Raising a lower bound a few operators at a time: 5 electrons in 4 orbitals of ClO at 2.60 Å

ClO, with its nuclei 2.60 Å apart along z. We keep 5 electrons in 4 localized ROHF/cc-pVTZ orbitals of the doublet, and freeze the other 20. Filled in the mean field: 1 = σ(Cl–O), 2 = px(Cl). Half filled: 3 = py(O). Empty: 4 = σ*(Cl–O).

Let a_p and b_p remove an up and a down electron from orbital p, and E_pq = a_p†a_q + b_p†b_q. Then H = Σ h_pq E_pq + ½ Σ (pq|rs) (E_pq E_rs − δ_qr E_ps) is defined by these rounded integrals, with h_pq = h_qp and (pq|rs) = (qp|rs) = (rs|pq). Any others are set to zero. That can drop small repulsion integrals, apart from their mean field, which we add to h. With that and the rounding, this H is only a model of the active space. Energies are in millihartree.
h11 = −2027, h22 = −1887, h33 = −2010, h44 = −1955, h14 = 44
(11|11) = 441, (11|22) = 337, (11|33) = 457, (11|44) = 445, (22|22) = 534, (22|33) = 194, (22|44) = 341, (33|33) = 841, (33|44) = 493, (44|44) = 468
(12|12) = 14, (13|13) = 18, (14|14) = 205, (24|24) = 16, (34|34) = 22
(11|14) = −52, (22|14) = 132, (33|14) = −250, (44|14) = −71
(12|24) = 15, (13|34) = −20

E₀ is the lowest energy of this finite-basis H for N↑ = 3 up and N↓ = 2 down electrons. Write u_p = a_p†a_p and d_p = b_p†b_p for the occupations. ⟨H⟩ is linear in the moments, the expectation values of normal-ordered products, which make up the reduced density matrices (RDMs). As H is real, we can take the state to be real, so that a product and its adjoint have the same moment. Minimizing ⟨H⟩ over all values of the moments that meet a chosen set of necessary conditions is a semidefinite program, and gives a lower bound (the variational 2-RDM method, or bootstrap).

The N-representability conditions that we impose are:
- Sum rules: ⟨(N↑ − 3)X⟩ = ⟨(N↓ − 2)X⟩ = 0, where X is 1, a_p†a_q or b_p†b_q.
- Box bounds: a product of occupations has a moment between 0 and 1, and any other moment is within ±0.5.
- ⟨A†A⟩ ≥ 0 for each single operator A that is a product of one or two creators or annihilators.
- The square O†O has ⟨O†O⟩ ≥ 0 for every real combination O of the operators in a chosen basis, so that their moment matrix ⟨A†B⟩ is positive semidefinite. It has a block for each way of changing N↑ and N↓: a†a (with b†b and 1), a†b, b†a, aa, ba, bb, a†a†, a†b†, b†b†, a, b, a† and b†. Complete blocks give the P (pair), Q (hole pair) and G (particle–hole) conditions.

This H is small enough to diagonalize, so we do that first. To make a trial state, we take the main kets of the exact lowest state, and optimize and round their amplitudes. This trial state, which we don't normalize, gives an upper bound. In its kets, pq creates the singlet pair a_p†b_q† + a_q†b_p†, pp creates a_p†b_p†, and a lone p creates a_p†.
ψ = 10|11 22 3⟩ − 6|22 44 3⟩ + 4|13 22 4⟩ + 2|14 22 3⟩
Its energy is U ≈ −6387.625, and its correlation energy, counted from its first ket, is 129. The orbitals hold 1.40, 2.00, 1.00 and 0.60 electrons. By the gap we mean U minus the lower bound, and by a gain or loss a rise or fall of the lower bound. We also solve with complete blocks beforehand, and use that bound and E₀ to judge our progress and decide when to stop.

We start with the operators that come nearest to annihilating ψ:
Block a†a: a2†a1, a2†a3, a2†a4, b2†b1, b2†b3, b2†b4
Block a†b: all but a1†b1, a1†b2, a1†b4, a3†b2, a3†b3, a4†b1 and a4†b2
Block b†a: b2†a1, b2†a2, b2†a3, b2†a4
Block ba: b4a1, b3a3, b1a4
Block bb: b3b1, b4b1, b4b3
Block a†b†: a1†b2†, a2†b1†, a2†b2†, a2†b3†, a2†b4†, a3†b2†, a3†b3†, a4†b2†
Block b†b†: b1†b2†, b2†b3†, b2†b4†
Block a†: a2†
Block b†: b2†
The bound is then −7459.

At each step we look for single operators or small groups that would rule out the current minimizer, and shortlist them, mainly by cheap estimates that use ψ. We try each candidate by solving again, and keep the one that raises the bound most per operator. Those that we show or work through are picked afterwards: the winner, and a sample that favours large gains and violations. Choices are made before rounding, and ties or very near ties are broken arbitrarily. Gains, losses and computed bounds follow from the rounded gaps, so a very small gain or loss shows as zero. Moments, matrix entries, weights and other diagnostics are each rounded from unrounded values, so they can disagree in the last digits, or show as zero when small. Numbers are computed in floating point unless they are called proved. Proved bounds are rounded outwards, and the windows between them come from the printed numbers, as do percentages. By the minimizer we mean the optimal moments, taken near their analytic centre if they aren't unique.

The dual solution is a certificate: it writes ⟨H⟩ as the bound plus nonnegative terms, such as weighted squares. A term's slack is its value in ψ, so the slacks add up to the gap and show where the bound, or ψ, falls short. In a tight certificate, an operator's square can therefore have a large weight only if the operator nearly annihilates ψ. A certificate's split into squares isn't unique, so squares that we quote in different places can come from different splits.

Step 1. The gap is 1071. We try 26 candidates, and show 10.
Slack in each block or other part of the certificate, leaving out any that rounds to zero: box bounds 665, single operators 405, a†b 1.
Terms with most slack, taking at most one from each block: 308(0.5 + ⟨a1†b4†b1a4⟩) has 146; 183(0.5 − ⟨u3a1†a4⟩) has 128; 125⟨u2d2⟩ has 125.
(a) The minimizer has ⟨a1†b4†b1a4⟩ = −0.5 (−0.03 in ψ; coefficient 410 in ⟨H⟩, counting every term with this moment), ⟨d1⟩ = 0.64, ⟨d4⟩ = 0.39, ⟨u1d1⟩ = 0.64 and ⟨u4d4⟩ = 0.39. For O = a1†b1 − a4†b4,
⟨O†O⟩ = [⟨d1⟩ − ⟨u1d1⟩] + [⟨d4⟩ − ⟨u4d4⟩] + 2⟨a1†b4†b1a4⟩ = 0.00 + 0.00 − 1.00 = −1.00, against 0 in ψ.
Adding a1†b1 would constrain ⟨a1†b4†b1a4⟩, whose box-bound term has slack 146. It gains 193.
(b) The minimizer has ⟨a1†b4†b2a2⟩ = −0.5 (0.00 in ψ; coefficient 30 in ⟨H⟩), ⟨u2d2⟩ = 0 (1.00 in ψ), ⟨u1⟩ = 1, ⟨u2⟩ = 0.5, ⟨d2⟩ = 0.5 and ⟨u1d4⟩ = 0.39. For O = a1†b4† + a2†b2†,
⟨O†O⟩ = [1 − ⟨u1⟩ − ⟨d4⟩ + ⟨u1d4⟩] + [1 − ⟨u2⟩ − ⟨d2⟩ + ⟨u2d2⟩] + 2⟨a1†b4†b2a2⟩ = 0.00 + 0.00 − 1.00 = −1.00, against 0.03 in ψ.
Adding a1†b4† would constrain ⟨a1†b4†b2a2⟩, whose box-bound term has slack 15. It gains 15. The new minimizer satisfies this square mainly by moving ⟨a1†b4†b2a2⟩ from −0.5 to 0.
(c) The minimizer has ⟨a1†b4†b1a4⟩ = −0.5 (−0.03 in ψ; coefficient 410 in ⟨H⟩) and ⟨u1b1†b4⟩ = −0.28 (0.13 in ψ; coefficient −104 in ⟨H⟩). For A = a1†b1†, B = a1†b4† and C = a4†b1†,
⟨A†A⟩ = 1 − ⟨u1⟩ − ⟨d1⟩ + ⟨u1d1⟩ = 0
⟨A†B⟩ = −⟨b1†b4⟩ + ⟨u1b1†b4⟩ = −0.52, ⟨B†B⟩ = 1 − ⟨u1⟩ − ⟨d4⟩ + ⟨u1d4⟩ = 0
⟨A†C⟩ = −⟨a1†a4⟩ + ⟨d1a1†a4⟩ = −0.5, ⟨B†C⟩ = ⟨a1†b4†b1a4⟩ = −0.5, ⟨C†C⟩ = 1 − ⟨u4⟩ − ⟨d1⟩ + ⟨u4d1⟩ = 0
So O = A + B + C has ⟨O†O⟩ = −3.0, against 0.22 in ψ.
Adding a1†b1†, a1†b4† and a4†b1† would constrain ⟨a1†b4†b1a4⟩, ⟨a1†b4†b2a2⟩, ⟨a2†b2†b1a4⟩, ⟨d1a1†a4⟩ and ⟨a1†b1†b2a2⟩, whose box-bound terms have slack 146 + 15 + 15 + 14 + 14 = 204. They gain 285, and separately they gain 14, 15 and 15.
Gains from other candidates: a1†a2 → 28; a1†b4 → 19; a3†b3 → 21; b2a2 → 30; b4a4 → 33; a1†a3† and a3†a4† → 196; a1†b1† → 14.
We keep a1†b1, which flips the spin in σ(Cl–O).

In tables, O combines the new operators, and perhaps some already in the basis, so that its square has a negative average at the minimizer.

Step 2. The gap is 878. We try 23 candidates, and show 7.
The off-diagonal moments that lower the minimizer's energy most, relative to ψ, are ⟨u3a1†a4⟩ = 0.5 (−0.20 in ψ; coefficient −460 in ⟨H⟩), ⟨u3b1†b4⟩ = 0.5 (0.20 in ψ; coefficient −500 in ⟨H⟩) and ⟨d3b1†b4⟩ = 0.25 (0.00 in ψ; coefficient −460 in ⟨H⟩).
The minimizer has ⟨d4a1†a4⟩ = 0.50 (−0.07 in ψ; coefficient −142 in ⟨H⟩), ⟨d4⟩ = 0.36, ⟨u1d4⟩ = 0.36 and ⟨u4d4⟩ = 0.31. For O = a1†b4 + a4†b4,
⟨O†O⟩ = [⟨d4⟩ − ⟨u1d4⟩] + [⟨d4⟩ − ⟨u4d4⟩] − 2⟨d4a1†a4⟩ = 0.00 + 0.05 − 1.00 = −0.95, against 0.40 in ψ.
Adding a1†b4 gains 36.
Other candidates:
add | O | ⟨O†O⟩ | in ψ | gain
a3†b3 | a1†b1 − 0.7 a3†b3 | −0.46 | 0.14 | 28
a4†b2 | a4†b2 − 0.9 a2†b4 | −0.77 | 0.65 | 30
b2a2 | b2a2 + 0.7 b4a1 | −0.52 | 1.0 | 30
a1†a3†, a3†a4† | a1†a3† + a3†a4† | −1.0 | 0 | 176
a1†b1†, a4†b4† | a1†b1† + a2†b2† + a4†b4† | −3.0 | 0.10 | 245
a1†b4† | a1†b4† + a2†b2† | −1.0 | 0.03 | 21
We keep a1†b1† and a4†b4†. To see why a1†b1† and a4†b4† go together, note that a1†b1†|22 44 3⟩ = a4†b4†|11 22 3⟩. These kets have amplitudes −6 and 10 in ψ, so they cancel in a1†b1† + 0.6 a4†b4†. Its square averages to 0 in ψ, against 0.22 for a1†b1† alone. The new certificate has a4†b4† in the square of a1†b1† + 0.85 a4†b4† + 0.24 a3†b3† + 0.08 a2†b2†, with weight 242, and its cross terms with a4†b4† supply all of the coefficient 410 of ⟨a1†b1†b4a4⟩ in ⟨H⟩.

Step 3. The gap is 633. We try 22 candidates, and show 11.
Slack by part: box bounds 373, single operators 244, a†b 1, a†b† 15.
Terms with most slack: 184(0.5 − ⟨u3a1†a4⟩) has 129; the square of a4†b2 with weight 99 has 64.
(a) The minimizer has ⟨u4⟩ = 1.00 (0.35 in ψ), ⟨u2a1†a4⟩ = −0.5 (−0.20 in ψ; coefficient 234 in ⟨H⟩), ⟨a1†a4⟩ = 0 (−0.20 in ψ; coefficient 88 in ⟨H⟩), ⟨u1⟩ = 1.00, ⟨u2⟩ = 0.5, ⟨u1u2⟩ = 0.50 and ⟨u2u4⟩ = 0.50. For O = a1†a2† − a2†a4†,
⟨O†O⟩ = [1 − ⟨u1⟩ − ⟨u2⟩ + ⟨u1u2⟩] + [1 − ⟨u2⟩ − ⟨u4⟩ + ⟨u2u4⟩] − 2[⟨a1†a4⟩ − ⟨u2a1†a4⟩] = 0.00 + 0.00 − 1.00 = −1.00, against 0 in ψ.
Adding a1†a2† and a2†a4† would constrain ⟨u2a1†a4⟩, whose box-bound term has slack 50. They gain 198.
(b) The minimizer has ⟨u1b1†b4⟩ = −0.25 (0.13 in ψ; coefficient −104 in ⟨H⟩), ⟨d1⟩ = 0.65, ⟨d4⟩ = 0.35, ⟨u1d1⟩ = 0.65, ⟨u1d4⟩ = 0.35 and ⟨b1†b4⟩ = 0.26. For O = a1†b1† + a1†b4†,
⟨O†O⟩ = [1 − ⟨u1⟩ − ⟨d1⟩ + ⟨u1d1⟩] + [1 − ⟨u1⟩ − ⟨d4⟩ + ⟨u1d4⟩] + 2[⟨u1b1†b4⟩ − ⟨b1†b4⟩] = 0.00 + 0.00 − 1.02 = −1.02, against 0.10 in ψ.
Adding a1†b4† would constrain ⟨a1†b4†b2a2⟩, whose box-bound term has slack 15. It gains 53.
(c) For O = a1†b1 − a1†b4,
⟨O†O⟩ = [⟨d1⟩ − ⟨u1d1⟩] + [⟨d4⟩ − ⟨u1d4⟩] − 2[⟨b1†b4⟩ − ⟨u1b1†b4⟩] = 0.00 + 0.00 − 1.02 = −1.02, against 0.10 in ψ.
Adding a1†b4 gains 38.
Gains from other candidates: a1†a4 and u2 → 51; a1†a4, u2 and d4 → 74; a4†a2 → 14; b4†b2 → 14; a1†b2 → 15; b4†a2 → 3; b2a2 → 29; a4†b1† → 43.
We keep a1†a2† and a2†a4†.

Step 4. The gap is 435. We try 22 candidates, and show 9.
Slack by part: box bounds 220, single operators 206, a†b† 9.
Terms with most slack: the square of a4†b2 with weight 51 has 33; the square of a1†b3† with weight 106 has 27; 44(0.5 + ⟨a3†b4†b3a4⟩) has 24.
(a) The minimizer has ⟨u1b1†b4⟩ = −0.5 (0.13 in ψ; coefficient −104 in ⟨H⟩), ⟨u1⟩ = 1 (0.75 in ψ), ⟨d1⟩ = 0.57, ⟨d4⟩ = 0.43, ⟨u1d1⟩ = 0.57, ⟨u1d4⟩ = 0.43 and ⟨b1†b4⟩ = 0.00. For O = a1†b1† + a1†b4†,
⟨O†O⟩ = [1 − ⟨u1⟩ − ⟨d1⟩ + ⟨u1d1⟩] + [1 − ⟨u1⟩ − ⟨d4⟩ + ⟨u1d4⟩] + 2[⟨u1b1†b4⟩ − ⟨b1†b4⟩] = 0.00 + 0.00 − 1.00 = −1.00, against 0.10 in ψ.
Adding a1†b4† would constrain ⟨u1b1†b4⟩, ⟨a1†b4†b2a2⟩ and ⟨d4a1†a4⟩, whose box-bound terms have slack 24 + 15 + 9 = 48. It gains 45.
(b) The minimizer has ⟨u2d2⟩ = 0 (1.00 in ψ) and ⟨a1†b4†b2a2⟩ = −0.5 (0.00 in ψ; coefficient 30 in ⟨H⟩). For O = b2a2 + 0.7 b4a1,
⟨O†O⟩ = ⟨u2d2⟩ + 0.49⟨u1d4⟩ + 1.4⟨a1†b4†b2a2⟩ = 0.00 + 0.21 − 0.70 = −0.49, against 1.0 in ψ.
Adding b2a2 would constrain ⟨a1†b4†b2a2⟩ and ⟨a2†b2†b1a4⟩, whose box-bound terms have slack 15 + 15 = 30. It gains 28.
Gains from other candidates: u3, b1†b4 and d2 → 31; b4†b2 → 15; a1†b4 → 27; a1†b4, a3†b3 and a4†b1 → 123; a3†b3 → 18; a3†b3 and a4†b1 → 50; b3a1, b1a3 and b4a3 → 47.
We keep a1†b4†, which puts a pair into σ(Cl–O) and σ*(Cl–O). Note that a1†b4†|13 22 4⟩ = a4†b4†|11 22 3⟩ and a1†b4†|14 22 3⟩ = −a4†b4†|11 22 3⟩. In ψ, |13 22 4⟩, |14 22 3⟩ and |11 22 3⟩ have amplitudes 4, 2 and 10, so they cancel in a1†b4† − 0.2 a4†b4†. Its square averages to 0 in ψ, against 0.025 for a1†b4† alone. The new certificate has a1†b4† in the square of a1†b4† + 0.61 a1†b1† + 0.48 a2†b2† − 0.4 a4†b4† + …, with weight 31, and its cross terms with a1†b4† supply all of the coefficient 30 of ⟨a1†b4†b2a2⟩ in ⟨H⟩.

Step 5. The gap is 390. We try 22 candidates, and show 11.
(a) The minimizer has ⟨a1†a4⟩ = 0.5 (−0.20 in ψ; coefficient 88 in ⟨H⟩), ⟨u4⟩ = 1 (0.35 in ψ), ⟨u1⟩ = 1, ⟨d1⟩ = 0.56, ⟨u1d1⟩ = 0.56, ⟨u4d1⟩ = 0.56 and ⟨d1a1†a4⟩ = 0. For O = a1†b1† + a4†b1†,
⟨O†O⟩ = [1 − ⟨u1⟩ − ⟨d1⟩ + ⟨u1d1⟩] + [1 − ⟨u4⟩ − ⟨d1⟩ + ⟨u4d1⟩] + 2[⟨d1a1†a4⟩ − ⟨a1†a4⟩] = 0.00 + 0.00 − 1.00 = −1.00, against 0.40 in ψ.
Adding a4†b1† gains 39.
(b) The minimizer has ⟨d2b1†b4⟩ = −0.49 (0.20 in ψ; coefficient 234 in ⟨H⟩), ⟨d1d2⟩ = 0 (0.65 in ψ) and ⟨d2d4⟩ = 0. For O = b2b1 − b4b2,
⟨O†O⟩ = ⟨d1d2⟩ + ⟨d2d4⟩ + 2⟨d2b1†b4⟩ = 0.00 + 0.00 − 0.98 = −0.98, against 1.3 in ψ.
Adding b2b1 and b4b2 gains 19, though neither helps alone.
Gains from other candidates: a1†a2 and a4†a2 → 23; b1†b2 → 15; a1†b4 → 8; a4†b1 → 14; a4†b2 → 15; b1†a1 and b3†a3 → 17; b3a1, b1a3 and b4a3 → 37; b1a3, b4a3 and b3a4 → 40; b4a4 → 6.
We keep a4†b1†, which puts a pair into σ(Cl–O) and σ*(Cl–O). Note that a4†b1†|14 22 3⟩ = −a4†b4†|11 22 3⟩. These kets have amplitudes 2 and 10 in ψ, so they cancel in a4†b1† + 0.2 a4†b4†. Its square averages to 0 in ψ, against 0.025 for a4†b1† alone. The new certificate has a4†b1† in the square of a4†b1† − 0.92 a3†b3† + 0.64 a1†b4† + 0.44 a4†b4† + 0.41 a2†b2† + …, with weight 36, and its cross terms with a4†b1† supply all of the coefficient 30 of ⟨a2†b2†b1a4⟩ in ⟨H⟩.

Step 6. The gap is 351. We try 22 candidates, and show 8.
(a) The minimizer has ⟨a3†b4†b3a4⟩ = −0.5 (0.05 in ψ; coefficient 44 in ⟨H⟩), ⟨u3d3⟩ = 0.50 (0.00 in ψ), ⟨d3⟩ = 1, ⟨d4⟩ = 0.43 and ⟨u4d4⟩ = 0.31. For O = a4†b4 − 0.7 a3†b3,
⟨O†O⟩ = [⟨d4⟩ − ⟨u4d4⟩] + 0.49[⟨d3⟩ − ⟨u3d3⟩] + 1.4⟨a3†b4†b3a4⟩ = 0.12 + 0.25 − 0.70 = −0.33, against 0.14 in ψ.
Adding a3†b3 gains 17.
(b) The minimizer has ⟨a1†b3†b4a3⟩ = 0.5 (0.15 in ψ; coefficient −40 in ⟨H⟩) and ⟨u1d4⟩ = 0.34 (0.03 in ψ). For O = a1†b4 + 0.7 a3†b3,
⟨O†O⟩ = [⟨d4⟩ − ⟨u1d4⟩] + 0.49[⟨d3⟩ − ⟨u3d3⟩] − 1.4⟨a1†b3†b4a3⟩ = 0.09 + 0.25 − 0.70 = −0.36, against 0.064 in ψ.
Adding a1†b4 and a3†b3 gains 43, and separately they gain 0 and 17.
(c) The minimizer has ⟨d3⟩ = 1 (0.10 in ψ) and ⟨a1†b3†b1a3⟩ = −0.5 (0.05 in ψ; coefficient 36 in ⟨H⟩). For A = a1†b3†, B = a4†b3†, C = a3†b1† and D = a3†b4†,
⟨A†A⟩ = 1 − ⟨u1⟩ − ⟨d3⟩ + ⟨u1d3⟩ = 0
⟨A†B⟩ = −⟨a1†a4⟩ + ⟨d3a1†a4⟩ = 0.49, ⟨B†B⟩ = 1 − ⟨u4⟩ − ⟨d3⟩ + ⟨u4d3⟩ = 0
⟨A†C⟩ = ⟨a1†b3†b1a3⟩ = −0.5, ⟨B†C⟩ = ⟨a3†b1†b3a4⟩ = 0.5, ⟨C†C⟩ = 1 − ⟨u3⟩ − ⟨d1⟩ + ⟨u3d1⟩ = 0.22
⟨A†D⟩ = ⟨a1†b3†b4a3⟩ = 0.5, ⟨B†D⟩ = ⟨a3†b4†b3a4⟩ = −0.5, ⟨C†D⟩ = −⟨b1†b4⟩ + ⟨u3b1†b4⟩ = 0.25, ⟨D†D⟩ = 1 − ⟨u3⟩ − ⟨d4⟩ + ⟨u3d4⟩ = 0.28
So O = A − B + 0.8C − 0.8D has ⟨O†O⟩ = −4.2, against 0.15 in ψ.
Adding a1†b3†, a3†b1†, a3†b4† and a4†b3† gains 146.
Gains from other candidates: a1†a4, b1†b4 and d2 → 108; a4†a1, b1†b4 and d2 → 104; a3†b3 and a4†b1 → 45; b1†a4, b3†a3 and b4†a4 → 40; a1†b3†, a3†b4† and a4†b3† → 105.
We keep a1†b3†, a3†b1†, a3†b4† and a4†b3†. The new certificate has a4†b3† in the square of a1†b3† − 0.85 a4†b3† − 0.3 a3†b4† + 0.28 a3†b1†, with weight 86, and its cross terms with a4†b3† supply −145 of the coefficient −500 of ⟨d3a1†a4⟩ in ⟨H⟩.

Step 7. The gap is 204.8. We try 18 candidates, and show 7.
Slack by part: box bounds 120, single operators 40, a†b† 45.
Off the diagonal, the energy is lowered most by ⟨d2b1†b4⟩ = −0.5 (0.20 in ψ; coefficient 234 in ⟨H⟩), ⟨u2b1†b4⟩ = −0.25 (0.20 in ψ; coefficient 264 in ⟨H⟩) and ⟨d3b1†b4⟩ = 0.25 (0.00 in ψ; coefficient −460 in ⟨H⟩).
add | O | ⟨O†O⟩ | in ψ | gain
b1†b4, d2 | b1†b4 + d2 | −0.56 | 1.6 | 37.5
b1†b4, d2, d3 | b1†b4 + d2 − 0.4 d3 | −0.83 | 1.6 | 49.0
d2, b4†b1 | d2 + 0.9 b4†b1 | −0.40 | 1.9 | 16.4
a1†b4, a3†b3 | a1†b4 + a4†b4 − 0.6 a3†b3 | −0.050 | 0.68 | 0.3
a3†b3 | a4†b4 − 0.3 a3†b3 | −0.012 | 0.064 | 0.3
b2b1, b4b2 | b2b1 − b4b2 | −1.0 | 1.3 | 68.0
b1†b3†, b3†b4† | b1†b3† + b3†b4† | −1.0 | 1.3 | 68.0
We keep b2b1 and b4b2.

Step 8. The gap is 136.8. We try 15 candidates, and show 6.
Off the diagonal, the energy is lowered most by ⟨d3b1†b4⟩ = 0.25 (0.00 in ψ; coefficient −460 in ⟨H⟩), ⟨d2b1†b4⟩ = −0.23 (0.20 in ψ; coefficient 234 in ⟨H⟩), ⟨u2b1†b4⟩ = 0.01 (0.20 in ψ; coefficient 264 in ⟨H⟩) and ⟨a1†b4†b1a4⟩ = −0.10 (−0.03 in ψ; coefficient 410 in ⟨H⟩).
Gains from some candidates: a3†a1, a3†a4, b3†b1 and b3†b4 → 1.0; u3, b1†b4, d2 and b4†b1 → 23.0; u3, d2 and b4†b1 → 10.4; a3†a4, b3†b1 and b3†b4 → 1.0; a3†b3 → 1.1; b1a3, b4a3 and b3a4 → 0.7.
A larger group can help where its members can't. So when progress is slow, we may also add many of a block's operators at once, and repeatedly drop those that the certificate needs least. Of the groups along the way that are small enough for one step (never over 14) and keep over 15% of the gain that the pruning starts with, we take the one that gains most per operator. Blocks that are hardly violated or lack fewer than four operators are left out. A dash means that the operators added gain too little to be worth pruning, or that pruning left no such group.
block | lowest eigenvalue if complete | missing operators | gain from all | group left by pruning | its gain | per operator
a†a | −0.48 | 27 | 136.0 | 1, a1†a4, u3, a4†a1, b1†b4, d3, b4†b1 | 105.0 | 15.0
a†b | −0.088 | 6 | 1.2 | – | – | –
ba | −0.085 | 13 | 0.8 | – | – | –
We keep the constant, a1†a4, u3, a4†a1, b1†b4, d3 and b4†b1.

Step 9. The gap is 31.8. We try 15 candidates, and show 10.
Slack by part: single operators 11.6, a†a 5.0, bb 0.2, a†b† 15.0.
Terms with most slack: the square of a4†b1† + 0.52 a1†b4† − 0.51 a4†b4† − 0.36 a3†b3† + … with weight 52 has 12; the square of a1†b2 with weight 27 has 7.
(a) The minimizer has ⟨u2d2⟩ = 0.142 (1.00 in ψ), ⟨d2⟩ = 0.53 (1.00 in ψ), ⟨u2⟩ = 0.61, ⟨u3⟩ = 0.81, ⟨d3⟩ = 0.36, ⟨u2u3⟩ = 0.424, ⟨u2d3⟩ = 0.357, ⟨u3d2⟩ = 0.528, ⟨u3d3⟩ = 0.166 and ⟨d2d3⟩ = 0.241. For O = d2 − d3 + 0.9 u2 − 0.8 u3,
⟨O†O⟩ = ⟨d2⟩ + ⟨d3⟩ + 0.81⟨u2⟩ + 0.64⟨u3⟩ − 2⟨d2d3⟩ + 1.8⟨u2d2⟩ − 1.6⟨u3d2⟩ − 1.8⟨u2d3⟩ + 1.6⟨u3d3⟩ − 1.44⟨u2u3⟩ = 1.903 (diagonal) − 2.059 (cross terms) = −0.156, against 1.2 in ψ.
Adding u2 and d2 gains 29.2, and separately they gain 10.1 and 14.4.
(b) The minimizer has ⟨u1d4⟩ = 0.36 (0.03 in ψ) and ⟨d4a1†a4⟩ = 0.10 (−0.07 in ψ; coefficient −142 in ⟨H⟩). For A = a1†b4, B = a4†b4 and C = a4†b1,
⟨A†A⟩ = ⟨d4⟩ − ⟨u1d4⟩ = 0.1024
⟨A†B⟩ = −⟨d4a1†a4⟩ = −0.1001, ⟨B†B⟩ = ⟨d4⟩ − ⟨u4d4⟩ = 0.0964
⟨A†C⟩ = −⟨a1†b1†b4a4⟩ = 0.109, ⟨B†C⟩ = ⟨b1†b4⟩ − ⟨u4b1†b4⟩ = −0.074, ⟨C†C⟩ = ⟨d1⟩ − ⟨u4d1⟩ = 0.28
So O = A + 0.9B − 0.2C has ⟨O†O⟩ = −0.0055, against 0.21 in ψ.
Adding a1†b4 and a4†b1 gains 0.0.
Gains from other candidates: u2 → 10.1; u4 → 6.6; d1 → 1.4; d2 → 14.4; d4 → 3.7; a1†b2 → 0.1; a1†b2 and a4†b2 → 0.3; a1†b4 and a3†b3 → 0.0.
We keep u2 and d2. Note that u3|11 22 3⟩ = u2|11 22 3⟩. So this ket of ψ is annihilated by u3 − u2. Its square averages to 0.10 in ψ, against 0.90 for u3 alone. The new certificate has u2 in the square of b1†b4 + 0.86 a1†a4 − 0.85 d3 − 0.73 u3 + 0.48 b4†b1 + 0.39 u2 + …, with weight 137, and its cross terms with u2 supply 157 of the coefficient 264 of ⟨u2b1†b4⟩ in ⟨H⟩.

Step 10. The gap is 2.641. We try 13 candidates, and show 5.
Slack by part: a†a 0.54, a†b 0.02, a†b† 2.08.
Terms with most slack: the square of a3†b4† − 0.71 a3†b1† + 0.64 a4†b3† − 0.59 a1†b3† with weight 31 has 1.7; the square of b1†b4 + 0.86 a1†a4 − 0.85 d3 − 0.73 u3 + … with weight 137 has 0.5.
add | O | ⟨O†O⟩ | in ψ | gain
a3†a4, b3†b1, b3†b4 | a3†a4 + 0.9 b3†b4 − 0.4 b3†b1 | −0.18 | 0.15 | 0.943
a3†a4, b3†b4 | a3†a4 + 0.9 b3†b4 | −0.053 | 0.39 | 0.041
a3†b3 | a4†b4 − 0.7 a3†b3 | −0.20 | 0.14 | 1.647
b1a3, b4a3, b3a4 | b3a4 + 0.9 b4a3 − 0.4 b1a3 | −0.18 | 0.15 | 0.934
b4a3, b3a4 | b3a4 + 0.9 b4a3 | −0.052 | 0.39 | 0.040
We keep a3†b3, which flips the spin in py(O).

With 23 operators added, the bound is −6388.619 and the gap is 0.994. We stop here, because little is left to gain in this way.

Gains from completing one block: a†a → 0.227; a†b → 0.237; b†a → 0.000; aa → 0.000; ba → 0.047; bb → 0.000; a†a† → 0.000; b†b† → 0.000.
Completing every block, which gives all of P, Q and G, would leave a gap of 0.744. Adding the T1 and T2 conditions as well, ⟨O†O + OO†⟩ ≥ 0 for every cubic O, would leave 0.732.

To see which of the first 9 choices still matter, we take each out of the final basis in turn:
operators | gain when added | loss if removed now
a1†b1 | 193 | 1.005
a1†b1†, a4†b4† | 245 | 71.7
a1†a2†, a2†a4† | 198 | 0.224
a1†b4† | 45 | 38.0
a4†b1† | 39 | 28.90
a1†b3†, a3†b1†, a3†b4†, a4†b3† | 146 | 40.1
b2b1, b4b2 | 68.0 | 0.000
1, a1†a4, u3, a4†a1, b1†b4, d3, b4†b1 | 105.0 | 134.7
u2, d2 | 29.2 | 30.8

For a proof in whole numbers, we take the conditions that we chose, and leave out operators or split blocks wherever that loses little. We then search for whole numbers near their sum-of-squares certificate for 10⟨H⟩, by lattice reduction and simulated annealing. Each Gram matrix Z below is given by its lower triangle. It is positive semidefinite, since in Gaussian elimination every pivot is positive, and so Σ Z_AB ⟨A†B⟩ ≥ 0.

b1†b4: 1214
d3: −1028 1187
a1†a4: 1109 −947 1019
u3: −934 1072 −861 970
1: −597 93 −541 90 859
d2: 842 −632 772 −578 −520 611
u2: 737 −575 674 −520 −451 520 480
a4†a1: 708 −601 647 −546 −346 491 429 413
b4†b1: 629 −536 578 −487 −309 438 383 367 328
Pivots: 1214, 317, 5.7, 1.7, 13, 0.69, 0.07, 0.02, 0.05

a4†b4: 261
a1†b1: −242 228
a3†b3: −72 67 20
Pivots: 261, 3.6, 0.12

a4†b3: 303
a3†b4: −89 66
a3†b1: 70 −53 49
a1†b3: 0 0 −6 16
Pivots: 303, 40, 6.4, 10

a1†a2†: 1128
a2†a4†: −960 828
Pivots: 1128, 11

a2†b2†: 3518
a1†b1†: 140 1387
a3†b3†: 0 174 876
a1†b4†: 150 353 −200 675
a4†b1†: 150 292 −130 332 477
a4†b4†: 160 764 131 102 163 444
Pivots: 3518, 1381, 854, 512, 296, 0.07

a2†b1†: 1429
a1†b2†: 140 1278
a2†b4†: 1073 150 945
a4†b2†: 150 869 160 596
Pivots: 1429, 1264, 138, 0.87

a3†b1†: 364
a3†b4†: −259 217
a1†b3†: 247 −200 186
a4†b3†: −200 148 −140 111
Pivots: 364, 33, 0.42, 0.11

b1†b2†: 794
b2†b4†: −626 494
Pivots: 794, 0.45

Sum rules: (N↑ − 3)(−13961 + 1756 u1 − 1786 a1†a4 + 346 u2 + 2634 u3 + 2076 u4 + 3973 d1 − 1746 b1†b4 + 2814 d2 + 5122 d3 + 4497 d4) + (N↓ − 2)(−2694 − 722 u1 − 1624 a1†a4 − 2032 u2 + 282 u3 + 1811 d1 − 1472 b1†b4 + 625 d2 + 2579 d3 + 2131 d4)
Subtract the averages of all these from 10⟨H⟩. For example, these coefficients of 10⟨H⟩ split as follows:
⟨u3a1†a4⟩: −4600 = −2814 (a†a) − 1786 (sum rules)
⟨d2a1†a4⟩: 2640 = 2526 (a†a) + 1738 (a†b†) − 1624 (sum rules)
⟨a1†b1†b4a4⟩: 4100 = 2572 (a†a) + 1528 (a†b†)
⟨u2b1†b4⟩: 2640 = 2240 (a†a) + 2146 (a†b†) − 1746 (sum rules)
⟨u3b1†b4⟩: −5000 = −2842 (a†a) + 106 (a†b) − 518 (a†b†) − 1746 (sum rules)
The remainder is −63877 − 11⟨u2⟩ + 6⟨u3d3⟩, which by the box bounds is at least −63888.
So E₀ ≥ −63888/10. The computed bound was −6388.619, so this shorter proof gives up 0.181.

With the trial state, we have proved −6388.800 ≤ E₀ ≤ −6387.625, a window of 1.175, or 0.91% of ψ's correlation energy. Our earlier diagonalization gave E₀ ≈ −6388.357, so the lower bound is off by 0.443 and the upper by 0.732.